Branching on symmetry in a 2-RDM bound: 8 electrons in 6 orbitals of [Cl···H···N=CH₂]⁻ with H1 1.32 Å from Cl and 1.72 Å from N

The reacting complex [Cl···H···N=CH₂]⁻, with H1 1.32 Å from Cl and 1.72 Å from N, in a straight line. It lies in the xy plane. Bond lengths in Å: N–C 1.25. We keep 8 electrons in 6 localized RHF/cc-pVDZ orbitals, and freeze the other 26. Filled in the mean field: 1 = p(N), 2 = sp(N), 3 = πz(N–C), 4 = pz(Cl). Empty: 5 = πz*(N–C), 6 = σ*(H1–Cl).

H = Σ h_pq E_pq + ½ Σ (pq|rs)(E_pq E_rs − δ_qr E_ps), where E_pq = a_p†a_q + b_p†b_q, and a and b annihilate up and down electrons. Our bounds are for this finite model, defined by these rounded integrals, with h_pq = h_qp, (pq|rs) = (qp|rs) = (rs|pq) and all others zero. All energies are in millihartree.
h11 = −3000, h22 = −3361, h33 = −2632, h44 = −1805, h55 = −2552, h66 = −1879, h12 = 5, h16 = −254, h26 = 253, h34 = −8, h35 = −549, h45 = −8
(11|11) = 589, (11|22) = 570, (11|33) = 436, (11|44) = 178, (11|55) = 489, (11|66) = 337, (22|22) = 721, (22|33) = 421, (22|44) = 185, (22|55) = 508, (22|66) = 360, (33|33) = 480, (33|44) = 151, (33|55) = 497, (33|66) = 252, (44|44) = 517, (44|55) = 155, (44|66) = 367, (55|55) = 557, (55|66) = 275, (66|66) = 562
(12|12) = 85, (13|13) = 16, (15|15) = 18, (16|16) = 48, (23|23) = 32, (25|25) = 64, (26|26) = 37, (35|35) = 146, (36|36) = 3, (46|46) = 15, (56|56) = 5
(11|12) = 17, (11|16) = 83, (11|26) = −59, (11|34) = 1, (11|35) = 119, (11|45) = 2, (22|12) = 11, (22|16) = 72, (22|26) = −96, (22|34) = 1, (22|35) = 163, (22|45) = 2, (33|12) = 7, (33|16) = 60, (33|26) = −43, (33|35) = 12, (33|45) = 3, (44|12) = −22, (44|16) = −42, (44|26) = 27, (44|34) = −1, (44|35) = 16, (44|45) = −4, (55|12) = 12, (55|16) = 73, (55|26) = −63, (55|35) = 50, (55|45) = 3, (66|12) = −54, (66|16) = −53, (66|26) = 21, (66|34) = 1, (66|35) = 57, (66|45) = −1
(12|16) = 10, (12|26) = 7, (12|35) = 7, (13|15) = 15, (13|23) = 2, (13|25) = 3, (13|36) = 4, (13|56) = 4, (14|25) = −1, (14|46) = −2, (15|23) = 4, (15|25) = 6, (15|36) = 4, (15|56) = 4, (16|26) = −31, (16|35) = 26, (16|45) = 1, (23|25) = 43, (23|36) = −6, (23|56) = −9, (24|25) = 1, (24|46) = 2, (25|36) = −8, (25|56) = −14, (26|35) = −30, (26|45) = −1, (34|35) = 1, (36|56) = 4

We want a narrow window on the energy E of the lowest singlet. Does symmetry help more than further positivity conditions? The variational 2-RDM (two-electron reduced density matrix) lower bound, or bootstrap, is a semidefinite program. Its unknowns are the one- and two-body moments (expectation values), and it minimizes ⟨H⟩ under conditions that the true state meets. The moments that it finds, the minimizer, need not be those of any state. They can be taken real, and averaged over spin rotations and the changes of orbitals' signs that leave H unchanged. We start with the sum rules ⟨N⟩ = 8, ⟨E_pq N⟩ = 8⟨E_pq⟩ and ⟨S²⟩ = 0, and with ⟨O†O⟩ ≥ 0 for every O that removes two electrons (the P condition), adds two (Q) or moves one (G). Our plan from the start is to branch on a symmetry. In the first step we compare that with some cheap conditions, and then we set a target for the gap. At each later step we try further conditions, going on to larger ones, up to a limit, if none gains much. We shortlist them by their results, and from that list keep the cheapest that meets the target, or else the cheapest that gains at least three quarters as much as the best.

For orbital 1, say, n1 = E11, m1 = 2 − n1, S1 is its spin, and z1, s1 and d1 project on zero, single and double occupation. A configuration lists the number of electrons in each orbital. The upper bound comes from a trial state, here the lowest singlet eigenvector, at −11828.934. Its main configurations, with their weights rounded down, are 222200 95.8%, 220220 3.2%, 202220 0.19%, 211211 0.15%, 121211 0.15%, 022202 0.12%. Numbers are computed in floating point unless they are called proved. Proved bounds are rounded outwards. Unproved energies and gains can be off by 1 in their last digit, as we round them so that they add up. Working uses the printed numbers, an expectation value given without working uses the unrounded moments, and a 0 may be a small number rounded.

Step 1. P, Q and G give −11830.240, which leaves a gap of 1.306. We show a few of the moments, rounded, in units of 10⁻⁴. We mostly pick ones that differ a lot from the trial state's, or that a test below depends on.
moment | meaning | trial state | minimizer
z3 | πz(N–C) empty | 324 | 334
m1n5 | holes in p(N) times electrons in πz*(N–C) | 37 | 100
m3n6 | holes in πz(N–C) times electrons in σ*(H1–Cl) | 41 | 100
n5n6 | electrons in πz*(N–C) times electrons in σ*(H1–Cl) | 41 | 148
S3·S6 | spin correlation of πz(N–C) and σ*(H1–Cl) | 7 | 14
E53² | a pair from πz(N–C) to πz*(N–C) | −3530 | −3572
E61² | a pair from p(N) to σ*(H1–Cl) | −721 | −851
Against the trial state, the minimizer changes the terms of H that move no electrons by +1.97. Among the others, it saves most on moving a pair from p(N) to σ*(H1–Cl) (−0.63), then a pair from πz(N–C) to πz*(N–C) (−0.61), then a pair from sp(N) to σ*(H1–Cl) (−0.51).
With K = n5 + n6 electrons excited, ⟨K(K − 1)⟩/⟨K⟩ would be 1 for double excitations alone. It is 1.01 in the trial state and 1.24 in the minimizer, whose excitations come in larger bunches.

To find the numbered tests, we scan thousands of simple inequalities at the minimizer, and pick a few that it breaks, favouring short ones with a large estimated gain.

(1) The spin of σ*(H1–Cl) can couple to πz(N–C) only while that holds one electron, and S3·S6 is −¾ in a singlet and ¼ in a triplet. So S3·S6 ≤ ¼ s3.
⟨¼ s3 − S3·S6⟩ = ¼(29) − 14 = −6.75, which is impossible. The trial state gives 1.2. Mixing in 6.75/7.95 ≈ 85% of the trial state would repair it, so alone it can close at most that much of the gap.

Erdahl's T1 condition is ⟨O†O + OO†⟩ ≥ 0 for any sum O of products of three annihilators. The three-body terms cancel. Three sets in braces give the orbitals for each of O's three factors. Doublet or quartet limits O to that spin. We can ask that a few orbitals have a positive reduced density matrix, with only the electron numbers and spins that the other orbitals can complete. Its higher moments are new unknowns, shared with any other condition on those orbitals.
A condition's cost is its number of Lagrange multipliers: one for an equation or inequality, and r(r + 1)/2 for each spin block with r rows, which makes 2034 for P, Q and G. Its least eigenvalue is that of its matrix at the current minimizer, in the moments' units, with a row for each distinct product of operators. Its gain is the rise in the bound when we add it and solve again. A density matrix has a row for each allowed state. Higher moments are chosen to make the least eigenvalue as large as possible, even where kept conditions share them.
To search for good orbitals for a type of condition, we estimate the gains of many choices, solve with up to three of the most promising, and list the best. Other candidates may just take the orbitals of a numbered test. In all we solve with 6 conditions, and list 5.
condition | cost | least eigenvalue | gain
(1) alone | 1 | – | 0.033
density matrix of {3,6} | 15 | −3.4 | 0.033
doublet T1 on {3,6}{1,2,5}{1,2,5} | 171 | −13 | 0.313
quartet T1 | 210 | 0.66 | 0.000
T1 on {3,6}{2,5,6}{1,2,5,6} | 396 | −18 | 0.379

Now consider symmetry. Every term of H changes the number of electrons in {1,2,6} by an even amount, so an eigenstate can be taken to have a definite parity there, which is that of the number of singly occupied orbitals.
{1,2,6} is even in the trial state, which requires four inequalities. The minimizer does worst on s1 + s2 − s6 ≥ 0, with ⟨s1 + s2 − s6⟩ = 34 + 23 − 43 = 14, which passes this test.

We can add the density matrix of such a set with both parities, or branch: solve once with only its even states and once with only its odd ones, and take the lower of the two bounds.
orbitals | both parities | even | odd | gain
{1,2,6} | −11830.103 | −11830.021 | −11605.705 | 0.219
As planned, we branch on {1,2,6}, which gains less than the best of the conditions above, even though we put a low cap on their cost. The density matrix with both parities already gives 0.137 of that gain. Adding all of T1 instead would gain 0.851 at a cost of 2695. The odd branch is already above the trial state, so only the even one needs more work, and its gap is 1.087. We set a target of 0.2. From now on, a density matrix keeps only the states that can occur in that branch.

Step 2.
moment | meaning | trial state | minimizer
z3 | πz(N–C) empty | 324 | 335
m3n6 | holes in πz(N–C) times electrons in σ*(H1–Cl) | 41 | 111
n5n6 | electrons in πz*(N–C) times electrons in σ*(H1–Cl) | 41 | 133
S3·S6 | spin correlation of πz(N–C) and σ*(H1–Cl) | 7 | 21
E53² | a pair from πz(N–C) to πz*(N–C) | −3530 | −3576
⟨K(K − 1)⟩/⟨K⟩ is 1.20, against 1.01 in the trial state.

T2 is like T1, but for products of a creator followed by two annihilators. The negative eigenvalues of the whole T1 matrix, over spin orbitals, add up to −198 in those units, with most weight on products of the orbitals 356 (16%), 155 (12%), 136 (10%) and 336 (9%). Those of T2 add up to −1395, led by 5†36 (10%), 3†15 (6%), 3†35 (5%) and 3†36 (5%).

(2) W = 2 S3·S5 − 3 S3·S6 vanishes unless πz(N–C) has an unpaired electron. If only orbital 5 has one too, W ≥ −3/2, and if only 6 has, W ≥ −¾. If both have, W is −¼ in the quartet and ¼ ± ½√19 in the doublets. So, rounding down, W ≥ −2 s3.
⟨2 s3 + 2 S3·S5 − 3 S3·S6⟩ = 2(30) + 2(−20) − 3(21) = −43, which is impossible. The trial state gives 6.8.

(3) The spin of πz(N–C) can couple to σ*(H1–Cl) only while that holds one electron. So S3·S6 ≤ ¼ s6.
⟨¼ s6 − S3·S6⟩ = ¼(43) − 21 = −10.25, which is impossible. The trial state gives 2.3.

T2′ extends T2 by letting each of its two squares add its own single annihilators, on any of the same orbitals, to O.
We solve with 8 conditions, and list 7.
condition | cost | least eigenvalue | gain
(3) for every choice of orbitals | 30 | – | 0.141
(2) for every choice of orbitals | 120 | – | 0.115
T2′ on {3,5,6}†{6}{3,6} | 126 | −26 | 0.144
T2 on {3,5}†{3,5}{1,2,6} | 378 | −25 | 0.541
T1 on {3,6}{2,5,6}{1,2,5,6} | 396 | −15 | 0.269
T1 on {3,5}{2,5,6}{1,2,5,6} | 396 | −15 | 0.276
doublet T1 on {3,5}{1,2,5,6}{1,2,5,6} | 406 | −16 | 0.308
We keep T2 on {3,5}†{3,5}{1,2,6}, and the gap falls to 0.546.

Step 3. The unit is now 10⁻⁵.
moment | meaning | trial state | minimizer
m4 | holes in pz(Cl) | 22 | 180
m1n6 | holes in p(N) times electrons in σ*(H1–Cl) | 936 | 1078
m4n6 | holes in pz(Cl) times electrons in σ*(H1–Cl) | 42 | 353
S4·S5 | spin correlation of pz(Cl) and πz*(N–C) | −1 | −106
E62E53 | electrons from sp(N) to σ*(H1–Cl) and from πz(N–C) to πz*(N–C) | 6806 | 7320

The negative eigenvalues of T1 add up to −545, led by 466 (23%), 355 (21%), 166 (8%) and 126 (5%). Those of T2 add up to −5589, led by 3†26 (5%), 1†46 (5%), 2†35 (4%) and 5†16 (3%).

(4) An odd number of electrons in p(N), sp(N), pz(Cl) and σ*(H1–Cl) leaves a net spin. With Y = m1 + m2 + m4 − n6 − 1 and T = S1 + S2 − S4 + S6, Y + 2Tz is odd, so its square is at least 1, and averaging over rotations gives 3Y² + 4T² ≥ 3.
⟨Y²⟩ = ⟨1 − m1 − m2 − m4 + 3 n6 + 2 z1 + 2 z2 + 2 z4 + 2 d6 + 2 m1m2 + 2 m1m4 − 2 m1n6 + 2 m2m4 − 2 m2n6 − 2 m4n6⟩ = 100000 − 755 − 754 − 180 + 3(1082) + 2(193) + 2(245) + 2(26) + 2(324) + 2(100) + 2(161) − 2(1078) + 2(83) − 2(652) − 2(353) = 99655
⟨T²⟩ = ⟨¾ s1 + ¾ s2 + ¾ s4 + ¾ s6 + 2 S1·S2 − 2 S1·S4 + 2 S1·S6 − 2 S2·S4 + 2 S2·S6 − 2 S4·S6⟩ = ¾(369) + ¾(265) + ¾(129) + ¾(435) + 2(−74) − 2(17) + 2(−145) − 2(19) + 2(−107) − 2(0) = 174.5
⟨3Y² + 4T² − 3⟩ = 3(99655) + 4(174.5) − 300000 = −337, which is impossible. The trial state gives 476. So alone it can close at most 337/813 ≈ 41% of the gap.

A triangle inequality says that the probabilities of an occupation pattern on three spin orbitals and of its opposite have a nonnegative sum.
We solve with 11 conditions, and list 7.
condition | cost | least eigenvalue | gain
(4) alone | 1 | – | 0.019
T1 on {4}{1,2,6}{1,2,6} | 51 | −60 | 0.080
doublet T1 on {1,2}{1,6}{3,4} | 105 | −13 | 0.011
density matrices of {1,2,4}, {2,3,6} and {3,4,5} | 209 | −15 | 0.273
T2 on {3,4,5}†{3,5}{4,5} | 276 | −15 | 0.020
T2′ on {1,2,3}†{6}{1,2,3} | 396 | −37 | 0.065
all triangle inequalities | 440 | −6.2 | 0.002
We keep the density matrices of {1,2,4}, {2,3,6} and {3,4,5}, and the gap falls to 0.273.

Step 4. The unit is now 10⁻⁴.
moment | meaning | trial state | minimizer
m4 | holes in pz(Cl) | 2 | 9
m4n6 | holes in pz(Cl) times electrons in σ*(H1–Cl) | 4 | 16
n5n6 | electrons in πz*(N–C) times electrons in σ*(H1–Cl) | 41 | 58
E61 | an electron from p(N) to σ*(H1–Cl) | −316 | −323
E62E53 | electrons from sp(N) to σ*(H1–Cl) and from πz(N–C) to πz*(N–C) | 681 | 721
Against the trial state, the minimizer changes the terms of H that move no electrons by +0.618. Among the others, it saves most on moving an electron from p(N) to σ*(H1–Cl) (−0.235), then two electrons from sp(N) and πz(N–C) to πz*(N–C) and σ*(H1–Cl) (−0.233), then a pair from πz(N–C) to πz*(N–C) (−0.156).

The negative eigenvalues of T1 add up to −27, led by 466 (22%), 156 (14%), 166 (12%) and 356 (9%). Those of T2 add up to −272, led by 1†46 (6%), 3†35 (5%), 5†35 (4%) and 6†56 (4%).

Braces limit O to some orbitals.
We solve with 29 conditions, and list 12. From a long list like this one we also drop some at random, but never the best of all.
condition | cost | least eigenvalue | gain
density matrix of {1,2,3,6} | 159 | −0.14 | 0.048
density matrices of {1,2,3,6} and {1,2,5,6} | 318 | −0.19 | 0.067
density matrices of {1,2,3}, {1,2,5}, {1,3,4} and {1,3,5} | 320 | −0.06 | 0.013
T2′ on {3,4,5}†{6}{3,4,5} | 396 | −0.14 | 0.002
quartet T2 on {1,2,3,5}†{1,4,5,6}{3,4,5,6} | 820 | −2.0 | 0.010
T1 on {1,2,3,4,6} | 875 | −2.8 | 0.031
quartet T2 on {2,3,5,6}†{1,3,4,5,6}{2,3,4,5,6} | 1830 | −3.1 | 0.070
T2′ on {2,3,4,5,6}†{5,6}{3,4,5} | 2470 | −0.51 | 0.007
all of T1 | 2695 | −4.1 | 0.064
T2′ on {2,3,5}†{3,5,6}{1,2,3,5} | 2863 | −1.4 | 0.046
T2 on {1,2,3,4,5,6}†{1,3,5}{1,3,5,6} | 4761 | −2.4 | 0.034
T2 on {1,2,3,4,5,6}†{3,5,6}{1,2,3,4,5} | 14874 | −6.9 | 0.170
We keep T2 on {1,2,3,4,5,6}†{3,5,6}{1,2,3,4,5}, and the gap falls to 0.103.

That meets the target. Without branching, the same additions and the density matrix of {1,2,6} with both parities would leave 0.122. For comparison, the even branch would leave 0.442 with all of T1 at a cost of 2695, or 0.016 with all of T2′ at a cost of 30201.

For the conditions that we kept, the Lagrange multipliers write H as a constant plus terms with nonnegative expectation values (a sum-of-squares certificate, too long to print). Rounding them and the trial state, checking in exact arithmetic and rounding the result outwards proves that the odd branch is at least −11605.706, and that −11829.038 ≤ E ≤ −11828.934.
Evaluating the certificate in the trial state shows where the remaining gap is, rounded so as to add up: 0.003 in P, 0.015 in Q, 0.053 in G, 0.002 in the density matrix of {1,2,6}, 0.006 in the density matrices of {1,2,4}, {2,3,6} and {3,4,5} and 0.024 in T2 on {1,2,3,4,5,6}†{3,5,6}{1,2,3,4,5}. The other condition has under 0.001.